A lower bound from overlapping impurity models for a ring of 11 sites in the Hubbard model

The 11 sites have one orbital each, and the 11 bonds are 1–2–…–11 and 1–11. The Hamiltonian is H = −t Σ hᵢⱼ + U Σ nᵢ↑nᵢ↓, where hᵢⱼ = Σσ (c†ᵢσ cⱼσ + h.c.) hops along a bond. Here t = 1 and U = 2, so energies are in units of t.

We bound E₀, the lowest energy of this finite lattice model with 11 electrons, by writing H as small impurity models plus free electrons.

Bounds are rounded outwards (lower ones down, upper ones up). Gaps and their percentages come from the printed numbers.

The one-electron levels are −2, −1.683 (twice), −0.831 (twice), 0.285 (twice), 1.310 (twice) and 1.919 (twice), so 11 free electrons leave an open shell, with one in the two orbitals at 0.285. The best determinant found gives −8.390 and a Lanczos vector of spin 1/2 over 213,444 determinants gives E₀ ≤ −9.119. The difference, 0.729, serves as the correlation energy.

Let P be the spin-summed density matrix of free electrons at a temperature τ. For τ = 0.5, the best of seven tried for single sites, the chemical potential is 0.002 and the occupations, each rounded from its full value, are 1.96, 1.93 (×2), 1.68 (×2), 0.72 (×2), 0.14 (×2) and 0.04 (×2). In P, site i is tied to just one other orbital, its bath fᵢ ∝ Σ Pᵢⱼcⱼ over j ≠ i. Since 2n↑n↓ = (n − 1)² + (n − 1), we take from H, for each site, the two-orbital piece (nᵢ − 1)² − vΣσ(c†ᵢσfᵢσ + h.c.) + a(nᵢ − 1) + b(Σσ f†ᵢσfᵢσ − 1), with fᵢ normalized. What remains has no interaction, and the lowest energies of all the parts add up to a lower bound, although the fᵢ overlap. A piece's lowest energy is taken over all electron numbers. Below, fᵢ is row i of 100P, rounded and without its smallest entries, for the first of the equivalent sites; v, a and b are tuned; and the slack is the piece's mean in the symmetry-averaged trial state less its bound.

sites | fᵢ ∝ | v | a | b | energy ≥ | slack
1, 2, 3, 4, 5, 6, 7, 8, 9, 10, 11 | 56c₂ + 56c₁₁ − 9c₄ − 9c₉ | 0.47 | −0.18 | −0.18 | −0.5648 | 0.104

The 11 pieces add up to at least −6.2128. H's one-body matrix less theirs has eigenvalues e = −0.471, −0.106 (twice), 0.206 (twice), 0.211 (twice), 0.672 (twice) and 1.234 (twice), and the remainder is Σ e(n − 1) over those orbitals. With 11 electrons Σ e(n − 1) is at least −4.295, so E₀ ≥ −4.295 − 6.2128 = −10.5078. The 11 pieces' slacks add up to 1.144, which is 82% of the 1.3888 between this and the upper bound.

With P unrounded, τ sets how far the baths reach. A piece can also be a bond with its baths (orthogonalized to it and each other), any one-body terms and tuned shares of U. Each bound is found and verified in about 0.04 s for sites and 0.09 s for bonds, and gaps are shares of the correlation energy.

τ | neighbours' share of Σ Pᵢⱼ², i ≠ j | E₀ ≥ from 11 sites | gap | E₀ ≥ from 11 bonds | gap
0.1 | 91% | −10.578 | 200% | −10.018 | 123%
0.2 | 91% | −10.563 | 198% | −9.999 | 121%
0.3 | 93% | −10.509 | 191% | −9.927 | 111%
0.5 | 97% | −10.470 | 185% | −9.814 | 95%
0.7 | 99% | −10.516 | 192% | −9.776 | 90%
1 | 99.6% | −10.607 | 204% | −9.804 | 94%
2 | >99.9% | −10.740 | 222% | −9.859 | 102%

At τ = 0.7, the 11 connected triples with their baths (up to six orbitals, 1.9 s) give E₀ ≥ −9.517, a gap of 55%. Without baths, the bounds and gaps are −13.769 (638%) for sites, −12.559 (472%) for bonds, −10.767 (226%) for triples and −9.809 (95%) for connected sets of four. At best, −9.517 ≤ E₀ ≤ −9.119. At other U, the best of those temperatures give:

U | best determinant | E₀ ≤ | τ | E₀ ≥ from sites | gap | τ | E₀ ≥ from bonds | gap
0.5 | −12.4074 | −12.4530 | 0.1 | −12.7449 | 640% | 0.1 | −12.6224 | 371%
1 | −11.052 | −11.236 | 0.1 | −11.832 | 324% | 0.3 | −11.611 | 204%
4 | −4.781 | −6.190 | 1 | −8.015 | 130% | 1 | −6.850 | 47%
8 | −2.472 | −3.530 | 2 | −5.065 | 145% | 2 | −3.991 | 44%